A sum of squares for the transverse-field Ising model on an infinite decorated chain of three sites per cell

Each site has a spin ½ with Pauli matrices X, Y, Z, and a string is a product of these. H is the sum of h over all shifts of the site numbers by multiples of 3. Enclose the ground-state energy per cell, e₀, for
  (a) h = −Z₁Z₃ − Z₂Z₃ − Z₃Z₆ − X₁ − X₂ − X₃
  (b) h = −2Z₁Z₃ − 2Z₂Z₃ − 2Z₃Z₆ − 3X₁ − X₂ − 3X₃

Bounds are rounded outwards (lower ones down, upper ones up). Unless stated otherwise, percentages come from the rounded numbers as printed.

(a) Giving each term its own lowest eigenvalue, e₀ ≥ −6. The aim is to write the energy as a constant plus squares A†A, whose means cannot be negative. H is unchanged by shifts. Average the ground state over them, and write ≃ between operators that then have equal means. In A†A, two strings with real coefficients leave a cross term only if they commute, and a relative factor i reverses that. Take
  A₁ = 3 − 2Z₁Z₃ − 2X₁
    A₁² = 17 − 12Z₁Z₃ − 12X₁
  A₂ = 3 − 5X₃ − iY₂Z₃ − 4iY₃Z₆
    A₂†A₂ = 51 − 30X₃ + 10Y₂Y₃ − 40Z₃Z₆
  A₃ = 3 − 4Z₂Z₃ − X₃ + 3iY₂Z₃
    A₃†A₃ = 35 − 24Z₂Z₃ − 6X₃ − 24X₂ − 6Y₂Y₃
Let W = 10A₁² + 3A₂†A₂ + 5A₃†A₃, and compare it with the energy term by term:
operator | coefficient in W | in 120h
Z₁Z₃ | 10·(−12) = −120 | −120
Z₂Z₃ | 5·(−24) = −120 | −120
Z₃Z₆ | 3·(−40) = −120 | −120
X₁ | 10·(−12) = −120 | −120
X₂ | 5·(−24) = −120 | −120
X₃ | 3·(−30) + 5·(−6) = −120 | −120
Y₂Y₃ | 3·10 + 5·(−6) = 0 | 0
1 | 10·17 + 3·51 + 5·35 = 498 | 0
So 120h ≃ W − 498. As ⟨W⟩ ≥ 0, e₀ ≥ −4.15.

For an upper bound, take these blocks side by side (unnormalized, with Z = 1 on ↑), repeated every three sites:
  5|↑⟩ + 2|↓⟩ on site 1, with ⟨X₁⟩ = 20/29, ⟨Z₁⟩ = 21/29
  5|↑⟩ + 2|↓⟩ on site 2, with ⟨X₂⟩ = 20/29, ⟨Z₂⟩ = 21/29
  7|↑⟩ + |↓⟩ on site 3, with ⟨X₃⟩ = 7/25, ⟨Z₃⟩ = 24/25
A term's mean is the product of its parts' means in the blocks. This gives ⟨h⟩ = −(21/29)·(24/25) − (21/29)·(24/25) − (24/25)·(24/25) − 20/29 − 20/29 − 7/25 ≤ −3.9712.

Hence −4.15 ≤ e₀ ≤ −3.9712, a gap of 4.5% of the trial energy's depth below the spectrum's mean (at 0). A ring of 12 sites gives −3.997 (uncertified). Of the unrounded lower bound's slack in that ring, in shares rounded to add up, the squares in turn hold 17%, 80%, 3%.

(b) Term by term, e₀ ≥ −13. Average as before. Take
  A₁ = 11 − 3Z₂Z₃ − 6Z₃Z₆ − 9X₃ − 2iY₁Z₃ − 3iZ₂Y₃ + 2Z₂Z₆
    A₁†A₁ = 264 − 144Z₂Z₃ − 144Z₃Z₆ − 180X₃ + 80Z₂Z₆ + 36Y₁Y₃
  A₂ = 4 − 3X₂ − 3Z₂Z₆
    A₂² = 34 − 24X₂ − 24Z₂Z₆
  A₃ = 12 − 6Z₁Z₃ − 9X₁ + 2iZ₁Y₃
    A₃†A₃ = 265 − 144Z₁Z₃ − 216X₁ − 24X₃ − 36Y₁Y₃
Let W = A₁†A₁ + 3A₂² + A₃†A₃:
operator | in W | in 72h
Z₁Z₃ | −144 | −144
Z₂Z₃ | −144 | −144
Z₃Z₆ | −144 | −144
X₁ | −216 | −216
X₂ | 3·(−24) = −72 | −72
X₃ | −180 − 24 = −204 | −216
Z₂Z₆ | 80 + 3·(−24) = 8 | 0
Y₁Y₃ | 36 − 36 = 0 | 0
1 | 264 + 3·34 + 265 = 631 | 0
So 72h ≃ W − 631 − 12X₃ − 8Z₂Z₆. As ⟨W⟩ ≥ 0 and no string's mean exceeds 1 in size, e₀ ≥ (−631 − 12 − 8)/72 = −217/24 ≥ −9.0417.

For an upper bound, take these blocks side by side, repeated every three sites:
  2|↑⟩ + |↓⟩ on site 1, with ⟨X₁⟩ = 4/5, ⟨Z₁⟩ = 3/5
  4|↑⟩ + |↓⟩ on site 2, with ⟨X₂⟩ = 8/17, ⟨Z₂⟩ = 15/17
  5|↑⟩ + |↓⟩ on site 3, with ⟨X₃⟩ = 5/13, ⟨Z₃⟩ = 12/13
This gives ⟨h⟩ = −2·(3/5)·(12/13) − 2·(15/17)·(12/13) − 2·(12/13)·(12/13) − 3·(4/5) − 8/17 − 3·(5/13) ≤ −8.4652.

Hence −9.0417 ≤ e₀ ≤ −8.4652, a gap of 6.8% of the trial energy's depth below the spectrum's mean (at 0). A ring of 12 sites gives −8.571. The squares hold 38%, 31%, 6%, and the leftover terms 25%.